Exactly solvable pieces for the spin-3/2 Heisenberg model on a six-coordinated tetragonal net, J = (1/2, 1, 2/3)

Spins 3/2 sit on an infinite six-coordinated tetragonal net. Its 3D cell has eight sites (A1 to A8), and A2(0,1,0) is A2 shifted by (0,1,0) cells. Each cell's 24 bonds form three symmetry classes:
class 1, J₁ = 1/2: A1–A2, A1–A2(0,1,0), A3–A5, A3–A5(1,0,0), A4–A6, A4–A6(1,0,0), A7–A8, A7–A8(0,−1,0) (making chains)
class 2, J₂ = 1: A1–A3, A1–A3(0,0,1), A2–A4, A2–A4(1,0,1), A5–A7, A5–A7(0,1,1), A6–A8(0,0,1), A6–A8(−1,−1,0) (making chains)
class 3, J₃ = 2/3: A1–A4(0,1,1), A1–A5(0,−1,0), A2–A3(1,0,1), A2–A6(1,−1,0), A3–A7(1,0,1), A4–A8(0,−1,1), A5–A8(−1,0,0), A6–A7 (making chains)
H = Σ J Sᵢ·Sⱼ counts each bond once, with ħ = 1. Bound the ground-state energy per site, e.

Decimal bounds are rounded outwards (lower ones down, upper ones up). Gaps and percentages come from the printed numbers.

Let cₖ be the mean of ⟨S·S⟩ over class k. The classes have 1, 1 and 1 bonds per site, so e = (1/2)c₁ + c₂ + (2/3)c₃. An operator inequality on a small piece, averaged over its symmetry copies, constrains c₁, c₂ and c₃ in any state. Minimizing e under such constraints gives a lower bound. A piece's sites are numbered as listed, and a sum of spins shares its letter with its quantum number.

Single bonds allow −15/4 ≤ c₁, c₂, c₃ ≤ 9/4, so e ≥ −65/8, with the optimum c = (−15/4, −15/4, −15/4).

Stars.
(a) On the four-arm star {A1, A2, A3, A2(0,1,0), A3(0,0,1)}, K = S₂+S₃+S₄+S₅ and T = S₁+K give S₁·K = (1/2)T(T+1) − (1/2)K(K+1) − 15/8, with minimum −21/2 at (K, T) = (6, 9/2) (next −9 at (5, 7/2), then −15/2 at (4, 5/2)). Its bonds 1–2, 1–4 (class 1) and 1–3, 1–5 (class 2) give 2c₁ + 2c₂ ≥ −21/2, which the last optimum's −15 violates.
(b) The four-arm star {A1, A3, A3(0,0,1), A5(0,−1,0), A4(0,1,1)} has the levels of (a). Its bonds 1–2, 1–3 (class 2) and 1–4, 1–5 (class 3) give 2c₂ + 2c₃ ≥ −21/2, which the last optimum's −15 violates.
(c) On the six-arm star {A1, A2, A3, A2(0,1,0), A3(0,0,1), A5(0,−1,0), A4(0,1,1)}, K = S₂+…+S₇ and T = S₁+K give S₁·K = (1/2)T(T+1) − (1/2)K(K+1) − 15/8, with minimum −15 at (K, T) = (9, 15/2) (next −27/2 at (8, 13/2), then −12 at (7, 11/2)). Its bonds 1–2, 1–4 (class 1), 1–3, 1–5 (class 2) and 1–6, 1–7 (class 3) give 2c₁ + 2c₂ + 2c₃ ≥ −15, which the last optimum's −45/2 violates.
By (a), (b) and (c), e = (1/6)(2c₁ + 2c₂) + (1/4)(2c₂ + 2c₃) + (1/12)(2c₁ + 2c₂ + 2c₃) ≥ −7/4 − 21/8 − 5/4 = −45/8, now at c = (−9/4, −3, −9/4).

Trial states give upper bounds.
Point the spins in a plane, with A1 at 0°, A2 at 85°, A3 at 155°, A4 at 240°, A5 at 355°, A6 at 80°, A7 at 235°, A8 at 150°, and turn them by 0°, 190° and 85° per cell along the three axes. Then c₁ = (9/8)cos 85° + (9/8)cos 160°, c₂ = (9/8)cos 120° + (9/8)cos 155° and c₃ = (9/8)cos 155° + (9/8)cos 165°, so e ≤ −3.4658.
Put A3, A4, A5 and A6 down and A1, A2, A7 and A8 up in every cell. Then 0 of 8, 8 of 8 and 8 of 8 bonds are antiparallel, so c = (9/4, −9/4, −9/4) and e ≤ −21/8 = −2.625.
On each antiparallel bond, with i up and j down, now apply exp(−2iθ SˣᵢSʸⱼ), and write s = sin θ, u = cos θ. These gates commute, and a partner of spin S shortens a site's mean spin by u^(2S). Summing 2S over a site's partners gives m = 12. With g = uᵐ⁻¹, a gated bond's ⟨S·S⟩ is multiplied by gᵢgⱼ + s(gᵢ + gⱼ), and any other's by u^(2S) for each partner that its ends don't share:
  c₁ = (9/4)u²⁴
  c₂ = −(9/4)u²² − (9/2)su¹¹
  c₃ = −(9/4)u²² − (9/2)su¹¹
At s = 0.12, c ≈ (1.89056, −2.41678, −2.41678) and e ≤ −3.0826.

Each row keeps the pieces above it, except in the last column. Gaps run from the exact fractions above to the −3.4658 of the coplanar state, relative to its magnitude.
pieces added | inequalities kept for these pieces (the strongest for each left side) | e ≥ | gap | e ≥ from these and single bonds
single bonds | 6 | −8.1250 | 134% | −8.1250
stars | 16 | −5.6250 | 62% | −5.6250
Of the inequalities kept in all rows together, 13 aren't printed above, as no bound in the table needs them.

So −5.6250 ≤ e ≤ −3.4658. The coplanar state, with c ≈ (−0.9591, −1.5821, −2.1063), leaves slack 5.4176 in (a), 3.1232 in (b) and 5.7050 in (c). Multiplied by 1/6, 1/4 and 1/12, that is 42%, 36% and 22% of the gap of 2.1592. With e ≤ −3.4658, the inequalities above force c₂ ≤ 0.910; c₃ ≤ 1.552.

Varying J₁ alone also uses:
  2c₁ + c₃ ≥ −33/4, from equal weights on the three-arm star {A1, A2, A2(0,1,0), A5(0,−1,0)}
  2c₂ + c₃ ≥ −33/4, from equal weights on the three-arm star {A1, A3, A3(0,0,1), A5(0,−1,0)}
The bound is then a broken line:
J₁ | optimal c | e ≥
0 to 1 | (−9/4, −3, −9/4) | −9/2 − (9/4)J₁
1 to 2 | (−3, −9/4, −9/4) | −15/4 − 3J₁